Casimir bounds for V₁₆ as a trivalent cage of 4 triangles and 6 hexagons

All 16 sites are V⁴⁺ (s = 1/2). H = Σ J Sᵢ·Sⱼ over 24 bonds (model values, cm⁻¹):
J = 200 on the path 1–2–…–16, 1–7, 1–16, 2–4, 3–13, 5–11, 6–8, 9–15, 10–12, 14–16
Bound E₀, the lowest of its 65,536 energies, by splitting H into solvable pieces.

Bounds are rounded outwards (lower ones down, upper ones up). Gaps, the slack and its shares come from the printed numbers.

If H is a sum of pieces, E₀ is at least the sum of their lowest eigenvalues. S(A) sums the spins on the sites A, so S(A)² = Σ s(s+1) + 2Σ Sᵢ·Sⱼ. Two such spins of sizes a and b, coupled to c (written a ⊗ b → c), have S(A)·S(B) = [c(c+1) − a(a+1) − b(b+1)]/2. Images are under the 24 symmetries generated by (3 4)(5 13)(6 14)(7 16)(8 15)(11 12), (2 7 16)(3 6 15)(4 8 14)(5 9 13)(10 12 11) and (1 13)(2 3)(6 11)(7 12)(8 10)(14 16).

Minimizing each bond, E₀ ≥ −24×200×(1/2)×(1/2 + 1) = −3600. That would need S₁·S(2,7,16) = −3×0.75 = −2.25, below its minimum −1.25.

A star is a site with some of its neighbours. A linear program shares the couplings among stars:
  100 S₁·S(2,7,16) ≥ −100×(1/2)×(3/2 + 1) = −125; likewise S₅·S(4,6,11), S₉·S(8,10,15) and S₁₃·S(3,12,14)
  100 S₂·S(1,3,4) ≥ −100×(1/2)×(3/2 + 1) = −125 [12 images]
Pairs in several pieces get their full J: 2×100 = 200 on 1–2, 2–3 (and pairs equivalent by symmetry). So E₀ ≥ −4×125 − 12×125 = −2000. No weights do better: ⟨Sᵢ·Sⱼ⟩ = −5/12 on 1–2, 1–7, 1–16, 2–3, 2–4, 3–4, 3–13, 4–5, 5–6, 5–11, 6–7, 6–8, 7–8, 8–9, 9–10, 9–15, 10–11, 10–12, 11–12, 12–13, 13–14, 14–15, 14–16, 15–16 obeys all such inequalities at this energy. But it makes S(2,3,4)² = 2.25 + 2×(−3×5/12) = −0.25, below its minimum 0.75.

Adding triangles:
  200 S₁·S(2,7,16) ≥ −200×(1/2)×(3/2 + 1) = −250; likewise S₅·S(4,6,11), S₉·S(8,10,15) and S₁₃·S(3,12,14)
  100 S(2,3,4)² ≥ 100×(1/2)×(3/2) = 75; likewise S(6,7,8)², S(10,11,12)² and S(14,15,16)²
Subtract the squares' s(s+1) terms, 1200×0.75 = 900. So E₀ ≥ −4×250 + 4×75 − 900 = −1600.

Any state's mean energy bounds E₀ from above. A collinear state with 2, 4, 6, 7, 9, 11, 13, 16 down frustrates 2–4, 6–7, 10–12, 14–15 and gives −20×50 + 4×50 = −800. In a coupled state Sᵢ acts as gᵢS(A) (projection theorem), with g = 1 at first. Joining A to B adds the energy K times the product S(A)·S(B), where K = Σ J gᵢgⱼ over the bonds between them:
  Align S(1,3) to 1: g = 1/2.
  Align S(4,6,11) to 3/2: g = 1/3.
  Align S(9,16) to 1: g = 1/2.
  Align S(12,14) to 1: g = 1/2.
  S(12,14) with S₁₃, 1 ⊗ 1/2 → 1/2: product (0.75 − 2 − 0.75)/2 = −1, K = 2×200×(1/2) = 200, energy −200; g scales by (2 − 1)/0.75 = 4/3 and −1/3.
  S(1,3) with S₂, 1 ⊗ 1/2 → 1/2: product (0.75 − 2 − 0.75)/2 = −1, K = 2×200×(1/2) = 200, energy −200; g scales by (2 − 1)/0.75 = 4/3 and −1/3.
  S(1,2,3) with S₈, 1/2 ⊗ 1/2 → 1: product (2 − 0.75 − 0.75)/2 = 0.25, K = 0, energy 0; g scales by 1/2 and 1/2.
  S(1,2,3,8) with S₇, 1 ⊗ 1/2 → 1/2: product (0.75 − 2 − 0.75)/2 = −1, K = 200×(1/3) + 200×(1/2) = 500/3, energy −500/3; g scales by (2 − 1)/0.75 = 4/3 and −1/3.
  S(9,16) with S₁₅, 1 ⊗ 1/2 → 1/2: product (0.75 − 2 − 0.75)/2 = −1, K = 2×200×(1/2) = 200, energy −200; g scales by (2 − 1)/0.75 = 4/3 and −1/3.
  S₅ with S(12,13,14), 1/2 ⊗ 1/2 → 1: product (2 − 0.75 − 0.75)/2 = 0.25, K = 0, energy 0; g scales by 1/2 and 1/2.
  S(4,6,11) with S(5,12,13,14), 3/2 ⊗ 1 → 1/2: product (0.75 − 3.75 − 2)/2 = −2.5, K = 3×200×(1/3)×(1/2) + 200×(1/3)×(1/3) = 1100/9, energy −2750/9; g scales by (3.75 − 2.5)/0.75 = 5/3 and −2/3.
  S(4,5,6,11,12,13,14) with S(9,15,16), 1/2 ⊗ 1/2 → 1: product (2 − 0.75 − 0.75)/2 = 0.25, K = 200×(−1/3)×(−2/9) + 200×(−2/9)×(2/3) = −400/27, energy −100/27; g scales by 1/2 and 1/2.
  S(4,5,6,9,11…16) with S₁₀, 1 ⊗ 1/2 → 1/2: product (0.75 − 2 − 0.75)/2 = −1, K = 200×(1/3) + 200×(5/18) + 200×(−1/9) = 100, energy −100; g scales by (2 − 1)/0.75 = 4/3 and −1/3.
  S(1,2,3,7,8) with S(4,5,6,9…16), 1/2 ⊗ 1/2 → 0: product (0 − 0.75 − 0.75)/2 = −0.75, K = 35600/243, energy −8900/81.
So E₀ ≤ −3×200 − 500/3 − 2750/9 − 100/27 − 100 − 8900/81 < −1285.8, with S = 0.

method | certified E₀ | relative gap to −1448.4
24 bonds | ≥ −3600.0 | 149%
+ 64 stars | ≥ −2000.0 | 38%
+ 4 triangles | ≥ −1600.0 | 10%
+ mixtures of S(A)², S(B)², S(A)·S(B) on pairs, ≤ 6 connected sites, stars or bicliques (<0.1 s) | ≥ −1600.0 | 10%
SDP, ⟨O†O⟩ ≥ 0 for O linear in the spins (9 moments, <0.1 s) | ≥ −2622.5 | 81%
SDP, O quadratic (269 moments, 0.5 s) | ≥ −1522.3 | 5.1%
collinear | ≤ −800.0 | 45%
coupled | ≤ −1285.8 | 11%
matrix-product state (70 multiplets kept, S = 0, 2 s) | ≤ −1448.4 | 0

Uncertified ⟨Sᵢ·Sⱼ⟩, averaged over images, in the matrix-product state (coupled state in brackets): −0.386 (−0.359) on 1–2, −0.218 (−0.176) on 2–3. The last split's slack, −1448.4 + 1600 = 151.6, divides among its pieces by how far their means in that state (from unrounded correlations) exceed their minima:
piece | mean | minimum | share with images
100 S(2,3,4)² | 94.3 | 75 | 51%
200 S₁·S(2,7,16) | −231.4 | −250 | 49%